Jaynes–Cummings–Hubbard model on the honeycomb bilayer at filling 1

Each site of the infinite honeycomb bilayer (one layer directly above the other) holds any number of photons a, and one two-level atom with lowering operator σ, so that n = a†a + σ†σ counts excitations. A site has 3 in-plane bonds and 1 interlayer bond.
H = −Σ_in-plane K_ij − 2 Σ_interlayer K_ij + Σ u_i, with K_ij = a_i†a_j + h.c. and u = −60σ†σ − 60(a†σ + σ†a).
Bound e, the lowest energy per site at mean density ⟨n⟩ = 1.

Bounds and percentage ranges are rounded outwards (lower ends down, upper ends up), and the tail's coefficients down. Gaps and other percentages come from the printed numbers.

Anderson's bound writes H as a sum of overlapping cluster Hamiltonians h, each at least its lowest level. A chemical potential handles the density: replacing u by v = u + 30n shifts e by 30. Each h conserves N = Σ n, so small N can be diagonalized (levels at or near the minimum are rounded down, to certified floors). For the tail of large N, h is bounded by a sum of one-site floors, since ±K_ij ≤ n_i + n_j, and a tangent to the lower polariton, −30 − √(900 + 3600n), gives u ≥ −3125/38 − (360/19)n.
An in-plane bond has h = −K₁₂ + 0.2(v₁ + v₂). On |σ, σ⟩, |a, σ⟩, |a, a⟩, |aσ, 0⟩, |a², 0⟩ (symmetrized) it is [−12, −12√2, 0, 0, 0; −12√2, 0, −12√2, −1, 0; 0, −12√2, 12, 0, −2; 0, −1, 0, 0, −12√2; 0, 0, −2, −12√2, 12]. For N = 0…5 the lowest levels are 0, −13.7004, −26.88004, −26.7223, −26.0233, −24.8783. For whole n the floor is (23/19)n − 625/38 ≥ 1.2n − 625/38 on each end, so h ≥ 1.2N − 625/19, which is at least −25.69474 from N = 6 on.
An interlayer bond has 2 times the h of an in-plane bond.
So e ≥ −30 + 3/2 × (−26.88004) + 1/2 × (−53.76008) ≥ −97.2001.

For the star of bonds around a site, let h be 0.79u + 48.4n at the centre, plus the mean of 0.15u + 14.3n − 1.5K over its 3 in-plane neighbours, plus 0.06u + 5.4n − K for its interlayer neighbour. For N = 0…8 the lowest levels are 0, −28.3094, −28.7489, −28.8473, −28.9383, −29.0217, −25.4607, −21.87, −18.2406, and none is below −14.4877 from there to N = 16. For whole n the floor is 30.931n − 64.968 ≥ 3.2n − 64.968 on the centre, (946/285)n − 625/152 ≥ 3.2n − 625/152 on each of 3 tips and (62/19)n − 375/76 ≥ 3.2n − 375/76 on one tip, so h ≥ 3.2N − 82.238, which is at least −27.838 from N = 17 on. The stars add up to H with u replaced by u + 68.1n, so e ≥ −68.1 − 29.0217 ≥ −97.1217.

Trial states bound e from above. The best Gutzwiller product of one-site states that was found has n = 1. On-site energy −97.082 and hopping 0 give e ≤ −97.0820. Products of clusters of 2 sites, holding all the interlayer bonds, give −97.1009. Those of 4 sites, holding 1/3 of the in-plane bonds and all the interlayer bonds, give −97.1056. A pair gas starts from n = 1 everywhere, each site in its lowest state, with energy −97.08204. Exciting a bond to the normalized first-order correction to its two sites costs Δ = 74.33, with matrix element τ = 0.8378 and 1.676 on in-plane and interlayer bonds. Let ψ be the square root of a distribution that excites disjoint bonds with weight y² each, y = 0.011 and 0.023. As ψ ≥ 0 and no off-diagonal element of H is positive, other hops can be dropped, and a bond that is excited with probability w adds at most w(Δ − 2τ/y). The monomer–dimer recursion gives w ≥ 0.0001207 and 0.0005283. With 3/2 and 1/2 bonds per site that adds at most −0.03298, so e ≤ −97.1150.

In the table, a cluster's bonds first have equal weights within a class, each with its share of its ends. Then each u, n and bond gets its own weight. The chemical potential is optimized for every entry. Sectors up to the listed N (lower for a row's smaller clusters) are certified one by one, on symmetric states, which hold the lowest level by Perron–Frobenius. An asterisk means that the tail's floor is reached, so a higher N could do better. Gaps from the reweighted bounds to −97.1150 are relative to T = 0.0661, the size of the retained hopping energy in the pair gas.
clusters | sites | N ≤ | states in the largest sector | e ≥ (equal) | e ≥ (reweighted) | gap | seconds
bonds | 2, 2 | 18 | 37 | −97.2001 | −97.2001 | 129% | 0.2
pairs of adjacent bonds of one class + interlayer bonds | 3, 2 | 10 | 211 | −97.1805 | −97.1666 | 78% | 0.5
4-rings | 4 | 12 | 1186 | −97.1438 | −97.1438 | 44% | 0.4
stars | 5 | 15 | 13886 | −97.1339 | −97.1216* | 10% | 6

For the stars, leaving the weights of n or of u unoptimized gives −97.1284 or −97.1330. With all weights free, also making equivalent sites agree on every P(n) up to n = 4 gives −97.1175. Thus −97.1175 ≤ e ≤ −97.1150, and the Gutzwiller bound is too high by 49% to 54% of T.

With the hopping scaled by s, using reweighted 4-rings:
s | e ≥ | Gutzwiller e ≤
1/4 | −97.0859 | −97.0820
1/2 | −97.0975 | −97.0820
3/4 | −97.1167 | −97.0820
5/4 | −97.1788 | −97.0820
3/2 | −97.2219 | −97.0819
2 | −97.3329 | −97.0820
As e is concave in s, the true hopping energy at s = 1 is at least (−97.2219 + 97.115)/0.5 = −0.2138 and at most (−97.115 + 97.0859)/0.75 = −0.0388.